Shifting the density of three strictly correlated dipoles on 9 sites of a square lattice

A finite lattice model has three dipoles, at most one per site. The sites are A (1,0), B (0,1), C (4,0), D (3,1), E (4,1), F (5,1), G (3,2), H (4,2), J (5,2):

    A     C
  B     D E F
        G H J

The dipolar pair energy 200/r³ is rounded to w = 200, 71, 25, 18, 9, 7, 6, 4, 3, 3, 2, 2, 2 at squared distances r² = 1, 2, 4, 5, 8, 9, 10, 13, 16, 17, 20, 25, 26. For 0 ≤ x ≤ 0.6 the mean occupations are ρ = A x, B 0.1, C 0.4, D 0.7 − x, E 0.6 − x, F 0.3, G 0.4, H 0.4, J 0.1 + x. A plan is a mixture of configurations (lists of occupied sites) with these means, and V(x) is the least mean repulsion of any plan.

The pair energies are
   B C  D   E   F   G   H   J
A 71 7 18   6   3   9   4   2
B    3  7   3   2   6   3   2
C      71 200  71  18  25  18
D         200  25 200  71  18
E             200  71 200  71
F                  18  71 200
G                     200  25
H                         200

Lower bounds. For a potential u on the sites, let c be the least of repulsion minus summed u over the 84 configurations. Averaging over a plan gives V(x) ≥ c + Σ u_i ρ_i(x), a line of slope u_A + u_J − u_D − u_E. Each u below is optimal at the stated x, and a configuration that attains c is in brackets.
1. At x = 0, u = (6, 0, 209, 391, 461, 209, 261, 209, 79) has c = 86 − 728 = −642 (AEG) and Σuρ = 892.5 − 767x, so V ≥ 250.5 − 767x.
2. At x = 0.6, u = (11, 0, 36, 47, 88, 78, 45, 215, 206) has c = 36 − 262 = −226 (ACH) and Σuρ = 248.1 + 82x, so V ≥ 22.1 + 82x.
3. Lines 1 and 2 cross at x ≈ 0.27, where u = (6, 0, 130, 137, 233, 130, 91, 144, 84) has c = 36 − 280 = −244 (ACH) and Σuρ = 429.1 − 280x, so V ≥ 185.1 − 280x.
4. Lines 1 and 3 cross at x ≈ 0.13, where u = (6, 0, 209, 216, 453, 209, 94, 209, 87) has c = 86 − 553 = −467 (AEG) and Σuρ = 699.2 − 576x, so V ≥ 232.2 − 576x.
5. Lines 2 and 3 cross at x ≈ 0.45, where u = (11, 0, 44, 100, 141, 86, 90, 138, 84) has c = 36 − 193 = −157 (ACH) and Σuρ = 297.6 − 146x, so V ≥ 140.6 − 146x.
6. Lines 1 and 4 cross at x ≈ 0.10, where u = (6, 0, 209, 391, 453, 209, 269, 209, 87) has c = 86 − 728 = −642 (AEG) and Σuρ = 891.7 − 751x, so V ≥ 249.7 − 751x.
7. Lines 3 and 4 cross at x ≈ 0.16, where u = (6, 0, 147, 154, 267, 147, 94, 147, 87) has c = 86 − 367 = −281 (AEG) and Σuρ = 476 − 328x, so V ≥ 195 − 328x.
8. Lines 3 and 5 cross at x ≈ 0.33, where u = (6, 0, 80.5, 131.5, 178, 86, 85.5, 133, 78.5) has c = 36 − 219.5 = −183.5 (ACH) and Σuρ = 352.1 − 225x, so V ≥ 168.6 − 225x.
9. Lines 2 and 5 cross at x ≈ 0.52, where u = (11, 0, 36, 92, 133, 78, 90, 260, 206) has c = 36 − 307 = −271 (ACH) and Σuρ = 342.6 − 8x, so V ≥ 71.6 − 8x.
10. Lines 3 and 7 cross at x ≈ 0.21, where u = (6, 0, 133, 140, 239, 133, 94, 147, 87) has c = 86 − 339 = −253 (AEG) and Σuρ = 439.6 − 286x, so V ≥ 186.6 − 286x.
11. Lines 5 and 8 cross at x ≈ 0.35, where u = (7, 0, 45, 97, 142, 86, 86, 133, 79) has c = 36 − 185 = −149 (ACH) and Σuρ = 292.4 − 153x, so V ≥ 143.4 − 153x.

Upper bounds. At both ends, and wherever the highest line changes, a plan attains it:
x = 0: 0.4 CDH + 0.3 EFG + 0.1 BDE + 0.1 DEG + 0.1 DEJ costs 0.4·167 + 0.3·289 + 0.1·210 + 0.1·471 + 0.1·289 = 250.5.
Lines 1 and 6, x = 0.8/16 = 0.05: 0.35 CDH + 0.2 EFG + 0.15 DEJ + 0.1 BEG + 0.05 AEG + 0.05 CDF + 0.05 DEG + 0.05 DFH costs 0.35·167 + 0.2·289 + 0.15·289 + 0.1·80 + 0.05·86 + 0.05·167 + 0.05·471 + 0.05·167 = 212.15.
Lines 6 and 4, x = 17.5/175 = 0.1: 0.3 CDH + 0.1 AEG + 0.1 BEG + 0.1 CDF + 0.1 DEJ + 0.1 DFH + 0.1 EFG + 0.1 EGJ costs 0.3·167 + 0.1·86 + 0.1·80 + 0.1·167 + 0.1·289 + 0.1·167 + 0.1·289 + 0.1·167 = 174.6.
Lines 4 and 7, x = 37.2/248 = 0.15: 0.25 CDH + 0.2 EGJ + 0.15 CDF + 0.15 DFH + 0.1 AEG + 0.1 BEG + 0.05 AEJ costs 0.25·167 + 0.2·167 + 0.15·167 + 0.15·167 + 0.1·86 + 0.1·80 + 0.05·79 = 145.8.
Lines 7 and 10, x = 8.4/42 = 0.2: 0.2 CDH + 0.2 DFH + 0.1 AEG + 0.1 AEJ + 0.1 BEG + 0.1 CDJ + 0.1 CFG + 0.1 EGJ costs 0.2·167 + 0.2·167 + 0.1·86 + 0.1·79 + 0.1·80 + 0.1·107 + 0.1·107 + 0.1·167 = 129.4.
Lines 10 and 3, x = 1.5/6 = 0.25: 0.25 DFH + 0.15 AEJ + 0.15 CDH + 0.15 CGJ + 0.1 AEG + 0.1 BEG + 0.05 CDJ + 0.05 CFG costs 0.25·167 + 0.15·79 + 0.15·167 + 0.15·61 + 0.1·86 + 0.1·80 + 0.05·107 + 0.05·107 = 115.1.
Lines 3 and 8, x = 16.5/55 = 0.3: 0.3 DFH + 0.2 CGJ + 0.1 ACH + 0.1 AEG + 0.1 AEJ + 0.1 BEG + 0.1 CDJ costs 0.3·167 + 0.2·61 + 0.1·36 + 0.1·86 + 0.1·79 + 0.1·80 + 0.1·107 = 101.1.
Lines 8 and 11, x = 25.2/72 = 0.35: 0.3 CGJ + 0.25 DFH + 0.15 AEJ + 0.1 ACH + 0.1 AEG + 0.05 BDF + 0.05 BDH costs 0.3·61 + 0.25·167 + 0.15·79 + 0.1·36 + 0.1·86 + 0.05·34 + 0.05·81 = 89.85.
Lines 11 and 5, x = 2.8/7 = 0.4: 0.3 CGJ + 0.2 AEJ + 0.2 DFH + 0.1 ACH + 0.1 AFG + 0.1 BDH costs 0.3·61 + 0.2·79 + 0.2·167 + 0.1·36 + 0.1·30 + 0.1·81 = 82.2.
Lines 5 and 9, x = 69/138 = 0.5: 0.4 CGJ + 0.3 AFH + 0.1 ADJ + 0.1 AEJ + 0.1 BDH costs 0.4·61 + 0.3·78 + 0.1·38 + 0.1·79 + 0.1·81 = 67.6.
Lines 9 and 2, x = 49.5/90 = 0.55: 0.35 CGJ + 0.3 AFH + 0.1 BDJ + 0.05 ACH + 0.05 ADJ + 0.05 AEJ + 0.05 AGJ + 0.05 AHJ costs 0.35·61 + 0.3·78 + 0.1·27 + 0.05·36 + 0.05·38 + 0.05·79 + 0.05·36 + 0.05·206 = 67.2.
x = 0.6: 0.3 AFH + 0.3 CGJ + 0.1 ACJ + 0.1 AGJ + 0.1 AHJ + 0.1 BDJ costs 0.3·78 + 0.3·61 + 0.1·27 + 0.1·36 + 0.1·206 + 0.1·27 = 71.3.
Mixing neighbouring plans attains it in between, so V is exact throughout. Its greatest sag below its end-to-end chord is 61.37, and relative to that the largest gap was 107% with 2 lines, 26% with 3 or 4, 4.4% with 5 to 8 and 0.52% with 9 or 10.

At a kink two potentials are optimal, so their difference stops a combination of counts n from fluctuating:
x | slope | in every optimal plan
0.05 | −767 → −751 | n(GJ) − n(E) = 0
0.1 | −751 → −576 | n(DG) = 1
0.15 | −576 → −328 | n(ABGJ) − 2n(E) = 0
0.2 | −328 → −286 | 2n(E) + n(CDF) = 2
0.25 | −286 → −280 | n(AB) − n(E) = 0
0.3 | −280 → −225 | n(AB) − n(H) − 7n(F) − 8n(C) − 9n(E) = −8, and also n(CEF) = 1
0.35 | −225 → −153 | 2n(A) + n(GJ) − 69n(D) − 71n(C) − 72n(E) = −69, and also n(CDE) = 1
0.4 | −153 → −146 | 6n(HJ) + 5n(AG) + 4n(D) + n(BF) = 11, and also n(BCEF) = 1
0.5 | −146 → −8 | 65n(HJ) + 4n(ABG) = 69
0.55 | −8 → 82 | n(DEGH) = 1
For any bias b between −576 and −328, V(x) − bx is least at x = 0.15.